Choosing moments to bound the energy of a seven-site piece of the triangular lattice in the Hubbard model

The sites, with one orbital each, lie on a triangular grid:

   1   2
 3       4   5
   6   7

The seven nearest-neighbour bonds are 1–2, 4–5, 6–7, 1–3, 2–4, 3–6 and 4–7. The Hamiltonian is H = −Σ tᵢⱼhᵢⱼ + U Σ nᵢ↑nᵢ↓, where hᵢⱼ = Σσ (c†ᵢσ cⱼσ + h.c.) hops along a bond. The hopping tᵢⱼ is 0.3 on 1–3 and 3–6, and 1 on the other bonds, with U = 8.

E₀ is the lowest energy of this finite lattice model with seven electrons. Which of 11 families of constraints raise a lower bound on it most cheaply?

Bounds are rounded outwards (lower ones down, upper ones up), and in the table of candidates, shares between 1.5% and 2% are rounded down. Unless stated otherwise, gaps and percentages come from the printed numbers.

The one-electron levels are ±1.942, ±1, ±0.639 and 0, so seven free electrons leave an open shell, with one in the orbital at 0, at a total of −7.16. With the interaction, the best determinant found gives E₀ ≤ −1.27471, and a Lanczos vector of spin 1/2 over 1225 determinants gives E₀ ≤ −1.78478. Their difference, 0.51007, serves as the correlation energy.

A ground state chosen with total Sᶻ = ½ makes the matrix ⟨A†B⟩ positive semidefinite for A, B in any list of operators, and has ⟨A†(Σnᵢ − 7)⟩ = ⟨A†(Sᶻ − ½)⟩ = 0, so the least ⟨H⟩ under these conditions is a lower bound. The first list has 1, cᵢσ, nᵢ, nᵢ↑nᵢ↓, cᵢ↑cᵢ↓, the spins Sᵢ and their adjoints. Averaging over particle–hole conjugation and the symmetry (1↔6, 2↔7) leaves 112 unknown moments, and the bound is −7.16215, which up to rounding is no better than dropping the interaction. No state has the optimal moments found. They make site 4 empty, single and double with probabilities p₀ = 0.000, p₁ = 1.000 and p₂ = 0.000, for which Cauchy–Schwarz limits √(⟨h₂₄⟩² + ⟨h₄₅⟩² + ⟨h₄₇⟩²) to √(8p₁)(√p₀ + √p₂) = 0.00, yet they have √(0.887² + 1.512² + 0.887²) = 1.96.

At site 4 the equations of motion are
  [c₄↑, H] = −c₂↑ − c₅↑ − c₇↑ + 8n₄↓c₄↑,
  [n₄↓c₄↑, H] = 8n₄↓c₄↑ − (n₄↓c₂↑ − S⁻₄c₂↓ + c†₂↓c₄↑c₄↓) − (n₄↓c₅↑ − S⁻₄c₅↓ + c†₅↓c₄↑c₄↓) − (n₄↓c₇↑ − S⁻₄c₇↓ + c†₇↓c₄↑c₄↓).
They suggest some of these 11 candidates, each taken together with adjoints, spin-rotated images and i ↔ j:
- Hubbard operators: nᵢ↓cᵢ↑ on the 7 sites
- bond hops: c†ᵢσ cⱼσ′ on the 7 bonds
- spin-dressed electrons: Sᶻᵢcⱼ↑ + S⁻ᵢcⱼ↓ on the 7 bonds
- charge-dressed electrons: nᵢcⱼ↑ on the 7 bonds
- pair-dressed holes: c†ⱼ↓cᵢ↑cᵢ↓ on the 7 bonds
- spin-3/2 operators: S⁺ᵢcⱼ↓ on the 7 bonds
- electron triples: cᵢ↑cᵢ↓cⱼ↑ on the 7 bonds
- distant spin dressings: Sᶻᵢcₖ↑ + S⁻ᵢcₖ↓ on the 8 pairs i, k two bonds apart
- distant charge dressings: nᵢcₖ↑ on the 8 pairs i, k two bonds apart
- two-site density matrices: ρ ⪰ 0 on the 7 bonds
- three-site density matrices: ρ ⪰ 0 on the 8 connected triples

Each round tries every candidate left. The table gives the share of the remaining gap that it closes, and in brackets the moments that it adds. Of those that close at least 2% and a third of the round's largest share, the best per added moment is kept. A row ends when its family is kept. We stop after six rounds. Figures for sets whose bounds aren't printed use unrounded values.

candidate | round 1 | round 2 | round 3 | round 4 | round 5 | round 6
Hubbard operators | 92% (37) | 78% (25)
bond hops | 92% (142) | 79% (134) | 18% (134) | 30% (113) | 1% (89) | 3% (66)
spin-dressed electrons | 0% (98) | 43% (86) | 64% (122)
charge-dressed electrons | 86% (90) | 61% (78) | 22% (114) | 6% (169) | 10% (233) | 23% (183)
pair-dressed holes | 71% (83) | 27% (75) | 9% (111) | 6% (174) | 9% (238) | 29% (183)
spin-3/2 operators | 0% (143) | 28% (131) | 1.8% (167) | 63% (188) | 14% (222) | 9% (196)
electron triples | 0% (66) | 23% (58) | 0% (58) | 0.1% (53) | 0.1% (53) | 0.3% (27)
distant spin dressings | 0% (108) | 30% (108) | 23% (135) | 79% (231)
distant charge dressings | 3% (108) | 1.9% (108) | 1% (126) | 1% (219) | 3% (276) | 2% (247)
two-site density matrices | 65% (12)
three-site density matrices | 95% (389) | 87% (377) | 53% (364) | 74% (309) | 24% (285)

round | added | moments | largest block | seconds for the kept set | E₀ ≥ | gap/correlation energy
1 | two-site density matrices | 124 | 10 | 0.1 | −3.67213 | 370%
2 | Hubbard operators | 149 | 10 | 0.1 | −2.20407 | 82%
3 | spin-dressed electrons | 271 | 18 | 0.2 | −1.93626 | 30%
4 | distant spin dressings | 502 | 26 | 0.2 | −1.81670 | 6.3%
5 | three-site density matrices | 787 | 26 | 1.2 | −1.80901 | 4.8%
6 | pair-dressed holes | 970 | 34 | 1.4 | −1.80190 | 3.4%

The spin-dressed electrons work together with the two-site density matrices: they raise the bound by under 0.001 in round 1, but by 0.820 in round 2. Once the Hubbard operators are in, the gain from three-site density matrices falls from 1.641 to 0.222. Leaving one family out of the final set multiplies its gap by 1.00 (two-site density matrices), 8.8 (Hubbard operators), 6.1 (spin-dressed electrons), 1.81 (distant spin dressings), 1.70 (three-site density matrices) and 1.42 (pair-dressed holes).

Here are some uncertified moments of the optima found, beside the symmetry-averaged trial state's. Some spin correlations are left out.

moment | round 1 | round 2 | round 6 | trial state
⟨n₁↑n₁↓⟩ | 0.050 | 0.024 | 0.027 | 0.026
⟨n₂↑n₂↓⟩ | 0.050 | 0.042 | 0.038 | 0.037
⟨n₃↑n₃↓⟩ | 0.012 | 0.004 | 0.003 | 0.002
⟨n₄↑n₄↓⟩ | 0.050 | 0.057 | 0.048 | 0.047
⟨n₅↑n₅↓⟩ | 0.041 | 0.021 | 0.024 | 0.024
⟨h₁₂⟩ | 1.201 | 0.829 | 0.828 | 0.837
⟨h₁₃⟩ | 0.405 | 0.141 | 0.137 | 0.094
⟨h₂₄⟩ | 1.200 | 0.703 | 0.460 | 0.432
⟨h₄₅⟩ | 1.057 | 0.765 | 0.768 | 0.787
⟨S₁·S₂⟩ | – | – | −0.623 | −0.636
⟨S₁·S₃⟩ | – | – | −0.142 | −0.058
⟨S₂·S₄⟩ | – | – | −0.219 | −0.199
⟨S₄·S₅⟩ | – | – | −0.552 | −0.575

With the multipliers checked in interval arithmetic, the families kept give −1.80190 ≤ E₀ ≤ −1.78478. For other values of U, here is the bracket with the first list and Hubbard operators, and the share of it that one more family closes.

U | −8 | −2 | 1 | 2 | 4 | 16
E₀ ≤ | −27.146 | −11.109 | −5.711 | −4.593 | −3.122 | −0.929
E₀ ≥ | −28.069 | −11.425 | −5.784 | −4.795 | −3.505 | −1.218
bond hops | 18% | 25% | 1% | 5% | 11% | 5%
spin-dressed electrons | 29% | 25% | 57% | 61% | 61% | 66%
charge-dressed electrons | 51% | 46% | 32% | 25% | 20% | 19%
pair-dressed holes | 41% | 39% | 18% | 13% | 8% | 3%
spin-3/2 operators | 20% | 5% | 5% | 3% | 1% | 1%
electron triples | 0% | 0% | 0% | 0% | 0% | 0%
distant spin dressings | 12% | 16% | 36% | 35% | 31% | 11%
distant charge dressings | 18% | 18% | 14% | 10% | 4% | 0.1%
two-site density matrices | 52% | 19% | 0% | 0% | 0% | <0.1%
three-site density matrices | 77% | 52% | 11% | 20% | 36% | 61%